Ground state of 21 particles with the Yukawa repulsion exp(−2r)/r on a spherical cap

21 identical classical particles lie on the part z ≥ 1/2 of the sphere ρ² + z² = 1 (ρ is the distance from the z axis). Each of the 210 pairs adds v = exp(−2r)/r, with r the straight-line distance. Enclose the lowest energy E₀ over all configurations.

Bounds, including the cost of any other n, are rounded outwards (lower ones down, upper ones up). Gaps come from the printed bounds.

The tangent in r² at r = 1.26 gives v ≥ 0.17624 − 0.070792r² (rounded outwards). All points lie in a ball of squared radius 0.75, so Σ_pairs r² ≤ 330.75, and E₀ ≥ 13.5. A regular 21-gon at ρ = 0.86 has the distances 0.256, 0.507, 0.746, 0.969, 1.17, 1.345, 1.49, 1.601, 1.677, 1.715. Unrounded, they give v = 2.336, 0.7156, 0.3012, 0.1486, 0.08236, 0.05050, 0.03413, 0.02540, 0.02084, 0.01888, so E₀ ≤ 78.5.

The best of 600 numerical descents (point group C2v), with its particles grouped by place on the meridian, and with distances and energies from the unrounded positions:
particles | ρ | z | azimuths φ (°) | nearest r | Σv within
1 | 0 | 1 | – | 0.543 | 0
6 | 0.523 | 0.852 | 56 116 176 236 296 356 | 0.49 to 0.51 | 5.4681
14 | 0.866 | 0.5 | 0 26 51 77 103 129 154 180 206 231 257 283 309 334 | 0.383 | 23.9404
Pairs between rows add 3.7245 (1 with 2), 1.8947 (1 with 3), 18.7619 (2 with 3). The total, verified and rounded up, gives E₀ ≤ 53.790.

Let K(x, x′) = Σ_m K_m(s, s′) cos m(φ − φ′), s being the place on the meridian. If each K_m is a positive semidefinite form in a few functions of s, then Σ_ij K, with i = j included, is a sum of squares. Subtracting it and sharing the one-body terms among the pairs gives E₀ ≥ 210 min [v − 2K(x, x′) + W(x) + W(x′)] with W = −K(x, x)/20. With functions adapted to the trial configuration above, a semidefinite program picks K at sampled positions, and the minimum is then bounded rigorously on small cells that cover all positions. Its dual, the relaxed optimum, is a pair distribution that no configuration need have. The table gives its (uncertified) particle count and mean z in zones cut midway between the rows above. Gaps are relative to 21a|v′(a)| = 44.9, with a = 0.384 the median nearest distance.
functions for m = 0, 1, … | relaxed optimum | lower bound | gap | seconds
4 2 1 1 | 1.06 at 0.96, 1.27 at 0.92, 18.67 at 0.5 | 34.8 | 42% | 6.0
4 3 2 2 1 1 1 | 0.27 at 0.99, 4.74 at 0.89, 15.99 at 0.5 | 48.08 | 13% | 5.9
6 4 4 3 3 2 2 2 1 1 | 0.98 at 1, 5.58 at 0.86, 14.44 at 0.5 | 53.203 | 1.3% | 8.7
8 6 6 5 5 4 4 3 3 3 2 1 1 1 1 | 1 at 1, 6 at 0.85, 14 at 0.5 | 53.767 | 0.051% | 8.8
10 9 8 8 7 7 6 6 5 5 4 4 3 3 2 2 2 1 1 1 | 1 at 1, 6 at 0.85, 14 at 0.5 | 53.771 | 0.042% | 12

A harmonic costs nothing on a thin ring where its own sum vanishes. On the trial's largest row, the unrounded angles give Σ_ij cos m(φ − φ′) = 0, 3×10⁻⁵, 0, 6×10⁻⁸, 0, 0.01, 0, 0.02, 0, 3×10⁻⁸, 0, 0.001, 0, 195.89 for m = 1 to 14. Most of the best kernel's gap of 0.019 is lost in passing from sampled positions to whole cells.

The number n of particles with z > cos(π/12) ≈ 0.966 is 1 in the trial and 1 in the best kernel's relaxed optimum. Once n is fixed, pairs with two, one or no particles there can have separate minima. For n = 1 a new kernel gives 20 × 0.262315 + 190 × 0.2554 ≥ 53.772. One more kernel is made for n = 0 and one for n = 2 to 21 together (48 s in all), and each n takes the best bound from any kernel, the earlier ones included:
n | E, at least
0 | 54.191
1 | 53.772
2 | 54.245
3 | 54.709
4 to 21 | 55.149
Every ground state thus has n = 1, and any other n costs at least 0.4 more. In all, 53.772 ≤ E₀ ≤ 53.790, a gap of 0.040% against the tangent's 90%.